The ground-state spin of Mn₄Fe₃ as a 7-site fragment of the face-centred cubic lattice

Sites 1, 3, 6, 7 are Mn²⁺ (s = 5/2); sites 2, 4, 5 are Fe³⁺ (s = 5/2). H = Σ J Sᵢ·Sⱼ over 10 bonds (model values, cm⁻¹):
J = 20 on 2–4, 2–5, 4–5
J = 10 on 1–2, 2–6, 3–4, 4–7, 5–6, 5–7
J = 2 on 6–7
Without diagonalizing, which total spin from 1/2 to 35/2 has the least energy E(S)? M is the total Sᶻ.

Bounds are rounded outwards (lower ones down, upper ones up) unless marked “about”. Differences and the percentage come from the printed bounds.

Lieb–Mattis fails on the loop 2–4–5–2, with its 3 antiferromagnetic bonds. A best collinear state turns 2, 3, 7 down and frustrates 4–5, 5–6, for an energy −762.5 + 2×187.5 = −387.5 and |M| = 5/2.

S(A) sums the spins on the sites A, and a ⊗ b → c gives the sizes of two spins and of their sum. In a coupled state Sᵢ acts as gᵢS(A) (projection theorem), with g = 1 at first. Joining A to B adds the energy K times the product S(A)·S(B), where K = Σ J gᵢgⱼ over the bonds between them:
  Align S(2,7) to 5: g = 1/2.
  Align S(4,6) to 5: g = 1/2.
  S₃ with S(4,6), 5/2 ⊗ 5 → 5/2: product (8.75 − 8.75 − 30)/2 = −15, K = 10×(1/2) = 5, energy −75; g scales by (8.75 − 15)/8.75 = −5/7 and 12/7.
  S(3,4,6) with S₅, 5/2 ⊗ 5/2 → 3: product (12 − 8.75 − 8.75)/2 = −2.75, K = 20×(6/7) + 10×(6/7) = 180/7, energy −495/7; g scales by 1/2 and 1/2.
  S(2,7) with S(3,4,5,6), 5 ⊗ 3 → 2: product (6 − 30 − 12)/2 = −18, K = 20×(3/7)×(1/2) + 20×(1/2)×(1/2) + 2×10×(3/7)×(1/2) + 10×(1/2)×(1/2) + 2×(3/7)×(1/2) = 16.5, energy −297; g scales by (30 − 18)/6 = 2 and −1.
  S₁ with S(2…7), 5/2 ⊗ 2 → 1/2: product (0.75 − 8.75 − 6)/2 = −7, K = 10, energy −70.
So min E ≤ −75 − 495/7 − 297 − 70 = −3589/7, with S = 1/2. A matrix-product state certifies E(1/2) ≤ −530.29. Any sector with a lower bound above that is out.

Split H − 50M into solvable pieces, whose minima add up to a lower bound. M′ is a piece's own M:
  6 S₁·S₂ − 17M′ is least at 5/2 ⊗ 5/2 → 2: 6×(−5.75) − 17×2 = −68.5; likewise S₃·S₄
  6 S₂·S₄ is least at 5/2 ⊗ 5/2 → 0: 6×(−8.75) = −52.5
  S₅·S₆ − 3M′ is least at 5/2 ⊗ 5/2 → 2: −5.75 − 3×2 = −11.75; likewise S₅·S₇
  4 S₂·S(1,6) − 18M′ is least at 5/2 ⊗ 5 → 7/2: 4×(−11.5) − 18×(7/2) = −109; likewise S₄·S(3,7)
  S₅·S(6,7) − 5M′ is least at 5/2 ⊗ 5 → 9/2: −7 − 5×(9/2) = −29.5
  7 S(2,4,5)² is least at spin 1/2: 7×0.75 = 5.25
  3 S(2,5,6)² − 15M′ is least at spin 3/2: 3×3.75 − 15×(3/2) = −11.25; likewise S(4,5,7)²
  S(5,6,7)² − 9M′ is least at spin 7/2: 15.75 − 9×(7/2) = −15.75
Bonds in several pieces get their full J: 6 + 4 = 10 on 1–2, 2–6; 14 + 6 = 20 on 2–4, 2–5; 6 + 2 + 2×1 = 10 on 5–6 (and bonds equivalent by symmetry). The pieces' fields total 18 + 17 = 35 on 1, 3; 18 + 17 + 15 = 50 on 2, 4; 2×15 + 9 + 5 + 2×3 = 50 on 5; 18 + 15 + 9 + 5 + 3 = 50 on 6, 7. The field missing on single spins costs at most 2×15×(5/2) = 75. Subtract the squares' s(s+1) terms, 367.5. The sum is −2×68.5 − 52.5 − 2×11.75 − 2×109 − 29.5 + 5.25 − 2×11.25 − 15.75 − 75 − 367.5 = −936, so at M = S, E(S) ≥ −936 + 50S. That reaches −530.29 at S ≈ 8.11, and excludes S ≥ 17/2.

A moment bound minimizes ⟨H⟩ requiring only ⟨O†O⟩ ≥ 0 for spin polynomials O of a given degree (at degree 3, scalars and vectors on connected sites), and that S² acts as S(S+1) in the moments used. Optimality adds two facts about a sector's lowest state: ⟨[H, Sᵢ·Sⱼ×Sₖ]⟩ = 0, and ⟨[O, [H, O]]⟩ ≥ 0 for O = Σ c Sᵢ·Sⱼ. Certified bounds on E(S) (costs are for S = 1/2), with a dash where one wasn't run:
S | multiplets | degree 1 (12 moments, <0.1 s) ≥ | degree 2 (135, <0.1 s) ≥ | + optimality (135, 0.1 s) ≥ | + degree 3 (526, 0.6 s) ≥ | trial ≤
1/2 | 1050 | −637.50 | −534.13 | −533.26 | −530.95 | −530.29
3/2 | 1974 | −633.26 | −531.08 | −530.31 | −528.03 | −526.17
5/2 | 2666 | −625.97 | −525.28 | – | – | –
7/2 | 3060 | −615.45 | −516.49 | – | – | –
9/2 | 3150 | −601.32 | −504.18 | – | – | –
11/2 | 2975 | −583.04 | −487.48 | – | – | –
13/2 | 2604 | −559.83 | −465.11 | – | – | –
15/2 | 2121 | −530.61 | −435.33 | – | – | –
The spins not listed are already excluded.

Degree 1 removes none; degree 2 removes S = 5/2 to 15/2; optimality removes none; degree 3 removes S = 3/2. E(1/2) is enclosed to 0.66 cm⁻¹ (0.12% of 530.29). So the ground state has S = 1/2, and not the collinear 5/2. The lowest level of another spin lies between −528.03 + 530.29 = 2.26 and −526.17 + 530.95 = 4.78 cm⁻¹ higher. In H − hM, no higher spin crosses before h = 2.26 cm⁻¹, about 2.4 T at g = 2 (0.9337 cm⁻¹ per tesla).

Uncertified, symmetrized ⟨Sᵢ·Sⱼ⟩ at S = 1/2 in the last relaxation (trial state in brackets), for one bond of each symmetry class: −7.14 (−7.16) on 1–2, −5.61 (−5.69) on 2–4, −2.49 (−2.41) on 2–5, −4.65 (−4.45) on 2–6, −3.80 (−4.08) on 5–6, −3.69 (−3.12) on 6–7.